Consistent marginals for the spin-1 Heisenberg two-leg ladder with four-spin exchange

Each cell n ∈ ℤ has spins aₙ and bₙ of length 1 (ħ = 1), and

H = Σₙ [aₙ·aₙ₊₁ + bₙ·bₙ₊₁ + aₙ·bₙ + (aₙ·bₙ₊₁)(bₙ·aₙ₊₁)].

Bound the ground-state energy per cell, e, by requiring a cluster's density matrix to look translation invariant.

Gaps and percentages come from the printed, rounded numbers, unless stated otherwise.

On the consecutive sites a₁, b₁, a₂, b₂, a₃ (written a₁…a₃), sharing each term equally among its copies gives

K = (1/2) (a₁·a₂ + a₂·a₃ + a₁·b₁ + a₂·b₂) + b₁·b₂ + (a₁·b₂)(b₁·a₂),

whose translates add up to H. The lowest sectors of K begin at −3.758 for total spin 0 (6 multiplets), −3.673 for 1 (15) and −3.351 for 2 (15). So e ≥ −3.758 (bounds are verified and rounded outwards). Averaged over translations, the true state has the same reduced density matrix (marginal) on a₁b₁a₂ and a₂b₂a₃, and minimizing ⟨K⟩ under that condition raises the bound to −3.395. To see what matters, each row below requires one more operator to have the same mean on all its copies in the cluster. Each was picked for its gain and simplicity, from up to 13 tried at that step.

operator | copies' means in the previous optimal density matrix | e ≥ | part of the full gain so far | lost if only this row is dropped (from unrounded values)
aₙ·aₙ₊₁ | −0.58, −1.58 | −3.485 | 75% | 34%
(bₙ·aₙ₊₁)² | 1.01, 1.27 | −3.440 | 88% | 0.7%
bₙ·aₙ₊₁ | 0.83, 0.47 | −3.427 | 91% | 8%
{aₙ·aₙ₊₁, aₙ₊₁·bₙ} (anticommutator) | −1.11, −1.67 | −3.414 | 95% | 2%
aₙ·bₙ | −0.97, −0.80 | −3.403 | 98% | 3%
{bₙ·aₙ, aₙ·aₙ₊₁} (anticommutator) | 1.34, 1.49 | −3.400 | 99% | 0.8%

The multipliers of these conditions add terms that cancel between translates. Rounded, they give the certificate

K′ = 0.74 a₁·a₂ + 0.26 a₂·a₃ + b₁·b₂ + 0.3 a₁·b₁ + 0.7 a₂·b₂ + (a₁·b₂)(b₁·a₂) − 0.14 (b₁·a₂)² + 0.14 (b₂·a₃)² + 0.2 b₁·a₂ − 0.2 b₂·a₃ + 0.08 {a₁·a₂, a₂·b₁} − 0.08 {a₂·a₃, a₃·b₂} − 0.04 {b₁·a₁, a₁·a₂} + 0.04 {b₂·a₂, a₂·a₃}.

The lowest sectors of K′ begin at −3.396 for total spin 0, −3.4042 for 1 and −3.394 for 2. So e ≥ −3.405. The last row's −3.400 uses the multipliers before rounding, and the full −3.395 uses all the conditions, in separate certificates.

Matrix-product states of bond dimension χ give e ≤ −2.789 (χ = 2), −3.023 (χ = 4), −3.075 (χ = 8), −3.106 (χ = 16) and −3.121 (χ = 32). The best product state found has −2.250, so the correlation energy is about 0.871. The table's three lower bounds impose no condition, equal means for the terms of H, and equal marginals. The gap from the third to −3.121 is given relative to the correlation energy.

best cluster tried of each length | states | no condition | terms of H | marginals | gap | time
a₁…b₂ | 81 | −3.641 | −3.641 | −3.641 | 60% | 0.06 s
a₁…a₃ | 243 | −3.758 | −3.485 | −3.395 | 31% | 0.1 s
b₁…a₄ | 729 | −3.792 | −3.431 | −3.301 | 21% | 0.1 s
a₁…a₄ | 2187 | −3.502 | −3.290 | −3.262 | 16% | 0.4 s
a₁…b₄ | 6561 | −3.358 | −3.266 | −3.262 | 16% | 7 s

Hence −3.262 ≤ e ≤ −3.121. The lower bound comes from the marginals on a₁…a₄, by a separate certificate that is not printed. On a₁…b₄, operators outside H close 3% of the gap left at −3.266.

uncertified mean | optimum on 5 spins | on 8 | trial state
aₙ·aₙ₊₁ | −1.187 | −1.229 | −1.167
bₙ·bₙ₊₁ | −1.472 | −1.229 | −1.167
aₙ·bₙ | −0.878 | −0.912 | −0.960
(aₙ·bₙ₊₁)(bₙ·aₙ₊₁) | 0.143 | 0.109 | 0.171
(bₙ·aₙ₊₁)² | 1.066 | 1.048 | 1.059
bₙ·aₙ₊₁ | 0.444 | 0.500 | 0.533
{aₙ·aₙ₊₁, aₙ₊₁·bₙ} | −1.363 | −1.451 | −1.531
{bₙ·aₙ, aₙ·aₙ₊₁} | 1.474 | 1.696 | 1.708

The optimum has entropy 2.73 bits on a₁…a₃ but 3.49 on a₁b₁a₂, a drop that no translation-invariant state can have. On a₁…b₄ the drop is 2.7 bits.

With coefficient g on O = (aₙ·bₙ₊₁)(bₙ·aₙ₊₁), equal marginals within a₁…a₄ and freshly optimized trial states with χ ≤ 16 give:

g | e ≥ | e ≤ | product state | gap | ⟨O⟩ at the optimum | in the trial state
0.25 | −3.680 | −3.548 | −2.750 | 17% | 0.827 | 0.782
0.5 | −3.486 | −3.361 | −2.500 | 15% | 0.706 | 0.703
1 | −3.262 | −3.106 | −2.250 | 18% | 0.109 | 0.083
1.5 | −3.403 | −3.242 | −2.333 | 18% | −0.728 | −0.514
2 | −3.884 | −3.592 | −2.625 | 30% | −1.092 | −0.860